Ground-state conditions on ⟨ZZ⟩ for the transverse-field Ising ferromagnet on a five-coordinated hexagonal net, J = (−1, −1, −1), h = 1.5

Spins 1/2 with Pauli matrices X, Y, Z sit on an infinite five-coordinated hexagonal net. Its 3D cell has six sites (A1 to A6), and A5(−1,−1,0) is A5 shifted by (−1,−1,0) cells. Each cell's 15 bonds form three symmetry classes:
class 1, J₁ = −1: A1–A3, A2–A6, A4–A5 (making dimers)
class 2, J₂ = −1: A1–A2, A1–A5(−1,−1,0), A2–A4(0,−1,−1), A3–A4, A3–A6(−1,0,0), A5–A6(0,0,1) (making chains)
class 3, J₃ = −1: A1–A2(0,0,1), A1–A5(−1,−1,−1), A2–A4(0,−1,0), A3–A4(0,0,−1), A3–A6(−1,0,1), A5–A6 (making chains)
H = Σ J ZᵢZⱼ − h Σ Xᵢ counts each bond once, with h = 1.5. Bound z₃, the mean of ⟨ZZ⟩ over the class-3 bonds, from both sides, for every periodic state that has the least energy per site, e.

Bounds and ranges are rounded outwards (lower ends down, upper ends up). Widths and percentages come from the printed numbers.

Let z₁, z₂, z₃ be the means of ⟨ZZ⟩ over each class and x that of ⟨X⟩ over the sites. Then e = −0.5 z₁ − z₂ − z₃ − 1.5 x. A ground state is stationary, ⟨[H, O]⟩ = 0 for any local O. It is also stable, ⟨P†[H, P]⟩ ≥ 0, as no local operator P can lower its energy (Bratteli–Kishimoto–Robinson). Both conditions are linear in the state, so they survive averaging over symmetries.

Call A1 site 0 and its neighbours A3, A2, A5(−1,−1,0), A2(0,0,1), A5(−1,−1,−1) sites 1 to 5. Then
  [H, Z₀]/2i = 1.5 Y₀
  [H, Y₀]/2i = −1.5 Z₀ + X₀Z₁ + X₀Z₂ + X₀Z₃ + X₀Z₄ + X₀Z₅
For P = aZ₀ + ibY₀, stability reads a²(1.5 x) + 2ab(1.5) + b²(1.5 x + z₁ + 2z₂ + 2z₃) ≥ 0 for all real a and b. So x > 0 and, since |⟨ZZ⟩| ≤ 1, the determinant gives 1.5 x² + 5x ≥ 1.5. That alone proves x ≥ 0.276.
Stationarity of Y₀Z₁, with equivalent strings merged, is
  x + 1.5 ⟨Y₀Y₁⟩ − 1.5 z₁ + 2⟨X₀Z₁Z₂⟩ + 2⟨X₀Z₁Z₄⟩ = 0.

Any state bounds e from above. These repeat a unit along the given cell vectors, perhaps with commuting or disjoint gates on top, so that interval arithmetic can evaluate them on the infinite lattice.
optimized unit | repeated by | e ≤
six unentangled spins | (1,0,0) (0,1,0) (0,0,1) | −2.725 + 10⁻⁶
six spins with 15 commuting gates exp(−iθSᶻSᶻ), one a bond, in local axes | (1,0,0) (0,1,0) (0,0,1) | −2.7262
one 16-site and one 2-site cluster | (1,0,0) (0,1,0) (0,0,3) | −2.7257
one 12-site cluster joined by three 4-site gates | (1,0,0) (0,1,1) (0,0,2) | −2.7261

The matrix ⟨P†Q⟩ over any list of operators is positive semidefinite in every state. A ground state averaged over symmetries keeps its energy, so entries can be equated under translations and 12 point operations, and many vanish or coincide by spin symmetries and time reversal. Optimizing over the remaining entries, or moments, is a semidefinite program, whose dual certificate is verified in interval arithmetic. The list is centred on A1, with 1 included, and reach is the sum of an operator's sites' distances from the centre, in bonds. This positivity uses X, Y, Z to reach 2 (66); H's own bond strings to reach 5 (85); other Pauli strings on bonds to reach 1 (40). Stability uses X, Y, Z to reach 1 (18); bond strings to reach 1 (45). The equations come from those short products O of two listed operators whose commutator needs no new moment. Each row minimizes and maximizes z₃, and also e where no trial energy is assumed.
row | constraints | moments | equations | z₃ | width, of the possible 2 | e | seconds for z₃
1 | positivity, and e at most the unentangled state's | 1180 | 0 | 0.873 to 0.931 | 2.9% | ≥ −2.7302 | 3
2 | positivity, and e at most the best trial state's | 1180 | 0 | 0.877 to 0.928 | 2.6% | ≥ −2.7302 | 3
3 | positivity and stationarity, with no trial state | 1180 | 11 | −0.928 to 0.928 | 93% | −2.7297 to 2.7297 | 3
4 | row 3, and stability for P on one site | 1180 | 11 | −0.134 to 0.911 | 52% | −2.7297 to −1.5156 | 3
5 | row 3, and stability for sums of one-site operators | 1180 | 11 | −0.071 to 0.911 | 49% | −2.7297 to −1.6517 | 3
6 | row 5, with bond strings in those sums | 1390 | 41 | 0.035 to 0.909 | 44% | −2.7289 to −1.7554 | 6
7 | row 6 without stationarity | 1390 | 0 | −0.004 to 0.910 | 46% | −2.7290 to −1.7278 | 5
8 | row 6, and e at most the best trial state's | 1390 | 41 | 0.900 to 0.909 | 0.45% | ≥ −2.7289 | 7
9 | row 8 with longer lists | 3332 | 272 | 0.904 to 0.909 | 0.25% | ≥ −2.7275 | 62

Row 9 takes X, Y, Z to reach 3 (171) for positivity and X, Y, Z to reach 2 (66) for stability. The trial energy alone (row 2) leaves a window of 0.051, stability and stationarity alone (row 6) leave 0.874, and together (row 8) they leave 0.009. With no wavefunction at all, the conditions prove e ≤ −1.7554, which is weaker than even the unentangled state.

The rows' certificates aren't printed. Row 9 gives the best lower bound on e, and a trial state the best upper one. So −2.7275 ≤ e ≤ −2.7262. Quantum Monte Carlo on 960 sites at temperature 1/10 gives an uncertified −2.7267 ± 0.0004.
The result is 0.904 ≤ z₃ ≤ 0.909, from row 9. The unentangled state has 0.910, which is ruled out, and the best trial state has 0.908. Row 8 also bounds other symmetry-averaged means:
mean | proved range
z₁ | 0.897 to 0.909
z₂ | 0.900 to 0.909
x | 0.303 to 0.315
ZZ on A1–A4(0,−1,0) (2 steps apart) | 0.897 to 0.909
ZZ on A1–A1(0,0,1) (2 steps apart) | 0.897 to 0.909
ZZ on A1–A3(0,−1,0) (3 steps apart) | 0.892 to 0.912

At other fields, row 6 needs no trial state to give:
h | z₃ | e | width of e's range, relative to its lower end
0.5 | −0.400 to 0.991 | −2.5251 to −0.7627 | 70%
1 | −0.112 to 0.960 | −2.6008 to −1.2710 | 51%
2 | 0.107 to 0.837 | −2.9113 to −2.2311 | 23%
2.5 | 0.133 to 0.742 | −3.1495 to −2.7058 | 14%
3.5 | 0.127 to 0.487 | −3.8007 to −3.6630 | 3.6%